Hydrogen near a hard wall

Let r₁ and r₂ be the distances from z = −2 and z = 2 on the axis. An electron is kept to z > 0, with ψ = 0 on the boundary and H = −½∇² − 1/r₂, in atomic units. Enclose E, the lowest level with L_z = 2, in the 3D continuum.

Bounds are rounded outwards (lower ones down, upper ones up), as are the least and greatest ratios before they are added. Gaps come from the printed numbers.

Removing the wall gives E ≥ −1/18. Moving it up to the nucleus instead gives E ≤ −1/32.

With ξ, η = (r₁ ± r₂)/4 and ψ = (x + iy)² f(ξ)g(η), 2r₁r₂(H − ε)ψ/ψ = α(ξ) + β(η), where
  αf = (1 − ξ²)f″ − 6ξf′ − (8εξ² + 4ξ)f,
  βg = (η² − 1)g″ + 6ηg′ + (8εη² − 4η)g.
For positive f and g that vanish at the wall, min α + min β ≥ 0 proves E ≥ ε, and max α + max β ≤ 0 proves E ≤ ε, since (H − ε)ψ/ψ then has one sign (Barta). Write ε = −p²/8. Put t = (ξ − 1)/(ξ + 1) in f and η = 1 − t in g, with derivatives in t from now on. The form f = e^(−pξ)(ξ + 1)^σ u(t), with σ = 2/p − 3, keeps α bounded. When a quotient's numerator and denominator are expanded in t^j(1 − t)^(n − j), it is a weighted mean of the ratios of their coefficients.

At p = 0.548:
  18769αu = −(18769t − 37538t² + 18769t³)u″ − (56307 − 54293.648t − 43155t²)u′ − (44306.122224 + 32307t)u,
  u = 3 + t,
  α = (−189225.366672 − 86933.474224t + 10848t²)/[18769(3 + t)],
  with ratios −189225.366672/56307 ≈ −3.361, −465384.207568/131383 ≈ −3.542, −265310.840896/75076 ≈ −3.534.
  βg = −(2t − t²)g″ − (6 − 6t)g′ − (4.300304 − 4.600608t + 0.300304t²)g, and a finite β needs g″(1) = 0,
  g = (1 − t)(16 − 5t + t² + 2t³ − 2t⁴ + t⁵) = 16 − 21t + 6t² + t³ − 4t⁴ + 3t⁵ − t⁶,
  β = (57.195136 − 0.888752t − 74.108208t² + 171.50152t³ − 162.49848t⁴ + 51.897872t⁵ + 5.201216t⁶ − 0.300304t⁷)/(16 − 5t + t² + 2t³ − 2t⁴ + t⁵),
  with ratios 57.195136/16 ≈ 3.575, 399.4772/107 ≈ 3.733, 1121.657136/307 ≈ 3.654, 1789.45896/492 ≈ 3.637, 1766.48024/476 ≈ 3.711, 1040.096048/278 ≈ 3.741, 332/91 ≈ 3.648, 48/13 ≈ 3.692.
Since −3.55 + 3.57 > 0, E ≥ −0.037538.

At p = 0.541:
  292681αu = −(292681t − 585362t² + 292681t³)u″ − (878043 − 810809.684t − 700595t²)u′ − (746890.306239 + 550043t)u,
  u = 7 + 3t,
  α = (−7862361.143673 − 3658542.866717t + 451656t²)/[292681(7 + 3t)],
  with ratios −7862361.143673/2048767 ≈ −3.838, −19383265.154063/4975577 ≈ −3.896, −11069248.01039/2926810 ≈ −3.782.
  βg = −(2t − t²)g″ − (6 − 6t)g′ − (4.292681 − 4.585362t + 0.292681t²)g,
  g = (1 − t)(16 − 5t + t² + 2t³ − 2t⁴ + t⁵) = 16 − 21t + 6t² + t³ − 4t⁴ + 3t⁵ − t⁶,
  β = (57.317104 − 1.170803t − 73.902387t² + 171.463405t³ − 162.536595t⁴ + 51.951233t⁵ + 5.170724t⁶ − 0.292681t⁷)/(16 − 5t + t² + 2t³ − 2t⁴ + t⁵),
  with ratios 57.317104/16 ≈ 3.582, 400.048925/107 ≈ 3.739, 1122.731979/307 ≈ 3.657, 1790.488065/492 ≈ 3.639, 1766.975735/476 ≈ 3.712, 1040.195147/278 ≈ 3.742, 332/91 ≈ 3.648, 48/13 ≈ 3.692.
Since −3.78 + 3.75 < 0, E ≤ −0.036585.

Polynomials fitted to flatten α and β do better, and are checked exactly. Numerical solutions guide the fits and each ε. The ranges are taken at ε ≈ E, and gaps are relative to the free level's binding 1/18.
degree | range of α | range of β | lower | upper | relative gap | seconds
2 | 0.0013 | 4.3 | −0.045 | −0.030 | 0.27 | 0.1
3 | 9.0e-6 | 0.87 | −0.0375 | −0.0347 | 0.050 | 0.1
4 | 4.4e-7 | 0.31 | −0.03751 | −0.03652 | 0.018 | 0.1
6 | 2.6e-9 | 0.018 | −0.037073 | −0.037016 | 0.0010 | 0.1
8 | 4.8e-11 | 9.2e-4 | −0.0370474 | −0.0370443 | 5.6e-5 | 0.1
11 | 3.1e-13 | 9.1e-6 | −0.037045887 | −0.037045857 | 5.4e-7 | 0.2
α and β approach the separation constants −3.679 and 3.679 (uncertified).

Varying the nucleus's z:
nucleus's z | lower | upper
1.4 | −0.035116 | −0.035115
1.8 | −0.036386 | −0.036385
2 | −0.037046 | −0.037045
2.8 | −0.039804 | −0.039803